Order of two Bloch levels at Γ in a tetragonal lattice with space group P4₂/mcm

A particle in the infinite continuum has H = −∇² + V, with

V = −0.6 C₁ − 0.6 C₂
C₁ = cos x + cos y
C₂ = sin x sin y cos z

The coordinates are the phases bᵢ·r of the cell's reciprocal basis, so ∇² = ∂x² + ∂y² + 0.75∂z², with energies in units of ħ²b₁²/2m. Reciprocal vectors G = (h, j, l) have integer entries, and |G|² = h² + j² + 0.75l².

At Bloch vector k = (0, 0, 0), sector A is even under (x, y, z) → (y, x, z), and odd under (−x, y, z + π) and (x, y, −z). Sector B is even under (−y, −x, z), and odd under (−x, y, z + π) and (x, −y, −z + π). Bound their lowest levels, E_A and E_B, and Δ = E_B − E_A.

Bounds are rounded outwards (lower ones down, upper ones up). Percentages and bounds on Δ come from the printed numbers.

Term by term V ≥ −(0.6×2 + 0.6×1) = −1.8, and subdividing the cell proves V ≥ v = −1.21.

Sector A has symmetrized waves of kinetic energy 0.75, 1.75, 2.75, …, of which six are needed.

function | kinetic energy t | mean square
f₁ = sin z | 0.75 | 1/2
f₂ = cos x sin z + cos y sin z | 1.75 | 1/2
f₃ = cos x cos y sin z | 2.75 | 1/8
f₄ = cos 2x sin z + cos 2y sin z | 4.75 | 1/2
f₅ = sin x sin y sin 2z | 5 | 1/8
f₆ = sin 2x sin y sin 2z + sin x sin 2y sin 2z | 8 | 1/4

C₁f₁ = f₂
C₂f₁ = (1/2) f₅
Vf₁ = −0.6 f₂ − 0.3 f₅
C₁f₂ = f₁ + 2 f₃ + (1/2) f₄
C₂f₂ = (1/4) f₆
Vf₂ = −0.6 f₁ − 1.2 f₃ − 0.3 f₄ − 0.15 f₆

So f₁ has energy θ = 0.75, and squared couplings (after normalization) w₂ = 0.6² = 0.36 and w₅ = 0.3²/4 = 0.0225. Orthogonal to f₁ and f₂, H ≥ t + v ≥ 2.75 − 1.21 = 1.54. So E = 0.389 is a lower bound if the Schur complement of H − E on f₁ and f₂ is nonnegative. Each other function lowers that by at most the product of its couplings over t + v − E, which leaves 1/2 × [[a, b], [b, c]], with
a = 0.361 − 0.0225/3.401 ≥ 0.3543
c = 1.361 − 0.36/1.151 − 0.09/3.151 − 0.01125/6.401 ≥ 1.0179
b = −0.6
As a > 0 and ac ≥ b², E_A ≥ 0.389. From above, f₁ + u f₂ has energy (0.75 − 1.2 u + 1.75 u²)/(1 + u²), and u = 0.47 gives E_A ≤ 0.469.

Sector B starts at t = 0.75, 1.75, 2, …, of which eight are needed.

function | t | mean square
g₁ = cos z | 0.75 | 1/2
g₂ = cos x cos z + cos y cos z | 1.75 | 1/2
g₃ = sin x sin y | 2 | 1/4
g₄ = cos x cos y cos z | 2.75 | 1/8
g₅ = cos 2x cos z + cos 2y cos z | 4.75 | 1/2
g₆ = sin 2x sin y + sin x sin 2y | 5 | 1/2
g₇ = sin x sin y cos 2z | 5 | 1/8
g₈ = sin 2x sin y cos 2z + sin x sin 2y cos 2z | 8 | 1/4

C₁g₁ = g₂
C₂g₁ = (1/2) g₃ + (1/2) g₇
Vg₁ = −0.6 g₂ − 0.3 g₃ − 0.3 g₇
C₁g₂ = g₁ + 2 g₄ + (1/2) g₅
C₂g₂ = (1/4) g₆ + (1/4) g₈
Vg₂ = −0.6 g₁ − 1.2 g₄ − 0.3 g₅ − 0.15 g₆ − 0.15 g₈

Here θ = 0.75, and w₂ = 0.6² = 0.36, w₃ = 0.3²/2 = 0.045 and w₇ = 0.3²/4 = 0.0225. Keeping g₁ and g₂, with E = 0.32 below 2 − 1.21:
a = 0.43 − 0.045/0.47 − 0.0225/3.47 ≥ 0.3277
c = 1.43 − 0.36/1.22 − 0.09/3.22 − 0.0225/3.47 − 0.01125/6.47 ≥ 1.0987
b = −0.6
As a > 0 and ac ≥ b², E_B ≥ 0.32. From above, g₁ + u g₂ has energy (0.75 − 1.2 u + 1.75 u²)/(1 + u²), and u = 0.47 gives E_B ≤ 0.469.

So far −0.149 ≤ Δ ≤ 0.08, which leaves the order open. Now let P project on a sector's n functions of least kinetic energy, listed above or not. Ritz's upper bound ignores the rest. Schur's lower bound keeps the couplings to them, but lowers V to −1.21 among them. Aronszajn's lowers W = V + 1.21 ≥ 0 to WP(PWP)⁻¹PW, and also bounds the second level, which Temple's inequality needs.

sector | n | Ritz (upper) | Schur | Aronszajn | Temple | (upper − best lower)/splitting | time
A | 1 | 0.75 | 0.03 | 0.19 | 0.14 | 2381% | 4 ms
A | 3 | 0.439 | 0.426 | 0.426 | 0.406 | 55% | 4 ms
A | 7 | 0.42979 | 0.42918 | 0.42920 | 0.42678 | 2.5% | 4 ms
A | 16 | 0.4292753 | 0.4292716 | 0.4292717 | 0.4292429 | 0.015% | 4 ms
A | 36 | 0.42927200 | 0.42927199 | 0.42927199 | 0.42927197 | 4.3×10⁻⁵% | 6 ms
B | 1 | 0.75 | 0.00 | 0.17 | −35.10 | 2467% | 4 ms
B | 3 | 0.446 | 0.368 | 0.390 | 0.340 | 238% | 4 ms
B | 7 | 0.4070 | 0.4054 | 0.4056 | 0.4008 | 6.0% | 6 ms
B | 16 | 0.405779 | 0.405754 | 0.405755 | 0.405596 | 0.10% | 5 ms
B | 37 | 0.40575736 | 0.40575734 | 0.40575734 | 0.40575722 | 8.5×10⁻⁵% | 9 ms

Hence −0.02351466 ≤ Δ ≤ −0.02351463, and B is lower. Among all the levels at this k (uncertified), E_A is band 3 and E_B is band 2.

First-order perturbation theory gives Δ = 0, missing the splitting. Second order gives 0.75 − 0.36/1 − 0.0225/4.25 ≈ 0.3847 for A, which is provably too low, by about 190% of |Δ|. For B it gives 0.75 − 0.36/1 − 0.045/1.25 − 0.0225/4.25 ≈ 0.3487, which is provably too low, by about 243% of |Δ|.

Against E_A ≈ 0.4292720, at n = 7 the Ritz value, 0.4297837, is 0.0005117 too high and the Schur bound, 0.4291843, is 0.0000877 too low. The omitted part of the state has mean kinetic energy 8.1 and mean potential −0.1 (uncertified), where the bound assumes −1.21. Giving every omitted function the least of their kinetic energies, 7.75, makes the Schur bound 0.4291480, which multiplies its error by 1.4. Using the floor −1.8 instead makes the Schur bound 0.4291234, which multiplies its error by 1.7.